Band bottom of a centred rectangular array of quantum dots with plane group cm

A particle in the infinite continuum has H = −∇²/(4π²) + V. The cell is spanned by perpendicular vectors of lengths 1 and 1.5, with the extra translation (1/2, 1/2). With centres in fractional coordinates, V = −10 in a disc of radius 0.16 centred at (0, 0.65); V = −10 in a disc of radius 0.24 centred at (0, 0); and V = 0 elsewhere. Bound its least energy E₀.

Bounds are rounded outwards (lower ones down, upper ones up), and each term in a sum's upper bound is rounded up. Percentage widths come from the printed numbers.

The discs fill f = 2×π×0.16²/1.5 ≈ 0.107233 and 2×π×0.24²/1.5 ≈ 0.241274 of the cell. So ⟨V⟩ ≈ −3.4851, its variance is σ² ≈ 22.70, and −10 ≤ E₀ ≤ −3.48. Wave vectors are listed in the reciprocal basis, so exp(2πi G·r) is periodic for integers G = (h, j) with h + j even, and |G|² = h² + (4/9)j². The ground state is periodic, and every wave but the constant has kinetic energy t = |G|² ≥ 13/9. Temple's bound fails, since 13/9 − 10 doesn't exceed ⟨V⟩. Capping all those t at 13/9 lowers H to 13/9 + V minus 13/9 times the projector on the constant. So E is a lower bound if 13/9 + V − E is positive, with harmonic mean at least 13/9. At E = −9.11 that mean is 1/(0.107233/(13/9 − 0.89) + 0.241274/(13/9 − 0.89) + 0.651493/(13/9 + 9.11)) ≈ 1.449.

The Fourier coefficients are V(G) = Σ V f F S, where F = 2J₁(x)/x at x = 2π|G| × radius, and S is the mean of exp(−2πi G·r) over the centres. Let w sum |V(G)|² over a set of equivalent G, so that by Parseval the w total σ². Off the constant, H ≥ t − 10, so by the Schur complement any E below −77/9 with Σ w/(t − 10 − E) ≤ ⟨V⟩ − E is a lower bound. Try E = −10.41, with F and w calculated from unrounded values:

G | count | t | x | F | S | w | w/(t + 0.41) ≤
(1, 1) | 4 | 13/9 | 1.21, 1.81 | 0.828, 0.642 | −0.588 + 0.809i, 1 | 6.282 | 3.388
(0, 2) | 2 | 16/9 | 1.34, 2.01 | 0.792, 0.573 | −0.309 − 0.951i, 1 | 3.813 | 1.743
(2, 0) | 2 | 4 | 2.01, 3.02 | 0.573, 0.221 | 1, 1 | 2.633 | 0.598
(1, 3) | 4 | 5 | 2.25, 3.37 | 0.488, 0.113 | 0.951 + 0.309i, 1 | 2.483 | 0.459
(2, 2) | 4 | 52/9 | 2.42, 3.62 | 0.428, 0.047 | −0.309 − 0.951i, 1 | 0.764 | 0.124
(0, 4) | 2 | 64/9 | 2.68, 4.02 | 0.334, −0.037 | −0.809 + 0.588i, 1 | 0.375 | 0.050
(3, 1) | 4 | 85/9 | 3.09, 4.63 | 0.197, −0.114 | −0.588 + 0.809i, 1 | 0.757 | 0.077
(2, 4) | 4 | 100/9 | 3.35, 5.03 | 0.119, −0.131 | −0.809 + 0.588i, 1 | 0.730 | 0.064

The remaining 4.86, or 21% of σ², has t ≥ 109/9 and adds at most 0.389. The total, 6.892, is under ⟨V⟩ − E ≥ 6.924, so E₀ ≥ −10.41, which is worse than −9.11, and even than min V.

Now keep all waves below t = Λ, and write [g] for a function's matrix in them. Schur's bound subtracts ([V²] − [V]²)/(Λ − 10 − E) from [V]. Capping the kinetic energy at Λ replaces [V] by [1/(Λ + V − E)]⁻¹ − Λ + E, since a positive g is at least [1/g]⁻¹. Either way, E is a lower bound if t plus that matrix has no eigenvalue below E.

waves | Λ | Ritz (upper) | Schur | capped | width/(⟨V⟩ − E₀) | time
1 | 13/9 | −3.48 | −11.42 | −9.11 | 117% | 5 ms
7 | 4 | −7.49 | −10.39 | −8.58 | 23% | 6 ms
23 | 100/9 | −8.23 | −8.47 | −8.37 | 2.9% | 7 ms
69 | 277/9 | −8.270 | −8.312 | −8.305 | 0.73% | 22 ms
201 | 85 | −8.2810 | −8.2891 | −8.2886 | 0.16% | 0.2 s
597 | 256 | −8.2831 | −8.2847 | −8.2847 | 0.033% | 1.9 s

So −8.2847 ≤ E₀ ≤ −8.2831. From 69 waves on, the width falls about as Λ^−1.5. The Ritz state has kinetic energy 1.4, and 0.12% and 97% of its weight in the two sets of discs, which fill 11% and 24%.

Second-order perturbation theory has Σw/t ≈ 4.349 + 2.145 + 0.658 + 0.497 + 0.132 + 0.053 + 0.080 + 0.066, plus at most 0.402. Its energy, in [−11.87, −11.46], is provably too low.

At other strengths:

V scaled by | ⟨V⟩ | capped, one wave | E₀ from 201 waves
−1 | 3.49 | 0.45 | [0.820, 0.825]
0.25 | −0.87 | −1.77 | [−1.417, −1.415]
1 | −3.49 | −9.11 | [−8.2886, −8.2810]
4 | −13.94 | −39.08 | [−37.943, −37.908]